Casimir inequalities for a spin-(½, 1, ½, ½) Heisenberg strip with four sites and one hexagon per cell

Each cell n ∈ ℤ has spins aₙ, bₙ, cₙ and dₙ of lengths ½, 1, ½ and ½ (ħ = 1), and

H = Σₙ [aₙ·bₙ + 2 (aₙ·cₙ + dₙ·aₙ₊₁ + bₙ·bₙ₊₁ + cₙ·dₙ)].

Bound the ground-state energy per cell, e, in exact rationals by adding angular momenta.

Bounds and percentage ranges are rounded outwards (lower ends down, upper ends up), but a fraction's decimal after ≈ is rounded to the nearest. The gap and percentages come from the printed bounds.

Averaged over n, let x = ⟨aₙ·bₙ⟩, y = ⟨aₙ·cₙ + dₙ·aₙ₊₁⟩/2, z = ⟨bₙ·bₙ₊₁⟩ and u = ⟨cₙ·dₙ⟩, so that e = x + 4y + 2z + 2u. A block here is two groups of spins, with one coupling inside each and one between them. The pairs in a group of total length A add up to [A(A + 1) − Σs(s + 1)]/2, and groups of lengths A ≥ B have a scalar product in [−B(A + 1), AB]. A block's lowest level, averaged over its images under the lattice's symmetries, is a linear inequality on the means, and a linear program combines these.

Single bonds give x ≥ −1, y ≥ −3/4, z ≥ −2 and u ≥ −3/4, so e ≥ −1 − 3 − 4 − 3/2 = −19/2 = −9.5.

Blocks of three spins:
- a₁·(b₁ + c₁) ≥ −½×(3/2 + 1), so x + y ≥ −5/4 (the last optimum had −7/4).
- a₂·(d₁ + c₂) ≥ −½×(1 + 1), so y ≥ −1/2 (was −3/4).
- d₁·(c₁ + a₂) ≥ −½×(1 + 1), so y + u ≥ −1 (was −3/2).
- b₂·(b₁ + b₃) ≥ −1×(2 + 1), so z ≥ −3/2 (was −2).
Then e = (x + y) + y + 2(y + u) + 2z ≥ −5/4 − 1/2 − 2 − 3 = −27/4 = −6.75. An optimal point is x = −3/4, y = −1/2, z = −3/2, u = −1/2.

Blocks of four spins:
- a₂·(d₁ + b₂ + c₂) ≥ −½×(2 + 1), so x + 2y ≥ −3/2 (was −7/4).
Then e = (x + 2y) + 2(y + u) + 2z ≥ −3/2 − 2 − 3 = −13/2 = −6.5. An optimal point is x = −1/2, y = −1/2, z = −3/2, u = −1/2. Such blocks of five or six gain nothing in x, y, z and u alone.

All two-group blocks of up to six among nine consecutive spins (ordered a₁, b₁, c₁, d₁, a₂, …), with 21 unknowns, stay at −13/2.

From above, take products of blocks in which two groups at full length are coupled to their least total spin. The projection theorem gives the moments, and a bond between blocks has their product. Periods of 1 and 2 cells were searched.
- Single spins, repeated every two cells: point a₁, d₁, b₂, c₂ up and b₁, c₁, a₂, d₂ down. Then x = −1/2, y = −1/4, z = −1 and u = −1/4, so e ≤ −4.
- Pairs, repeated every two cells: couple a₁ with c₁ to a singlet, so that ⟨a₁·c₁⟩ = −3/4; likewise d₁ with a₂; likewise c₂ with d₂; point b₁ up and b₂ down. Then x = 0, y = (−2×3/4 + 2×0)/4 = −3/8, z = −1 and u = (0 − 3/4)/2 = −3/8, so e ≤ −17/4 = −4.25.
- Up to five spins, repeated every two cells: couple c₁ + a₂ (spin 1) with d₁ to total spin ½, pointing down, so that, for example, ⟨c₁·d₁⟩ = −1/2, ⟨cᶻ₁⟩ = −1/3 and ⟨dᶻ₁⟩ = 1/6; likewise c₂ + a₃ with d₂, pointing up; point b₂ up and b₁ down. Then x = −1/3, y = (−2×1/2 − 2×1/9)/4 = −11/36, z = −1 and u = −1/2, so e ≤ −41/9 ≈ −4.5556.

Numerically, weighted clusters of 11 spins certify e ≥ −5.983 (0.4 s for the best cluster tried), and a matrix-product state of bond dimension 32 certifies e ≤ −5.707 (1 s). The gap between the rational bounds −13/2 and −41/9 is 1.94, about 34% of |e| ≈ 5.707. By the numerical bounds, the rational lower bound's own error is 26 to 41% of that gap.

The matrix-product state has x = −0.432, y = −0.401, z = −1.345 and u = −0.491 (uncertified). Its excess over −13/2, which includes its own error, is the sum of each inequality's slack times its multiplier:

inequality | slack | multiplier | product
x + 2y ≥ −3/2 | 0.266 | 1 | 0.266
y + u ≥ −1 | 0.108 | 2 | 0.216
z ≥ −3/2 | 0.155 | 2 | 0.310

These products, from the rounded means, add up to 0.792.

With coupling J on the y, z and u bonds, e = x + 2Jy + Jz + Ju. Other blocks then matter too:
- b₂·(b₁ + a₂ + b₃) ≥ −1×(5/2 + 1), so x + 2z ≥ −7/2.

J | optimal x, y, z, u | e ≥
0 to 1 | −1, −1/4, −5/4, −3/4 | −1 − (5/2)J
1 to 4 | −1/2, −1/2, −3/2, −1/2 | −1/2 − 3J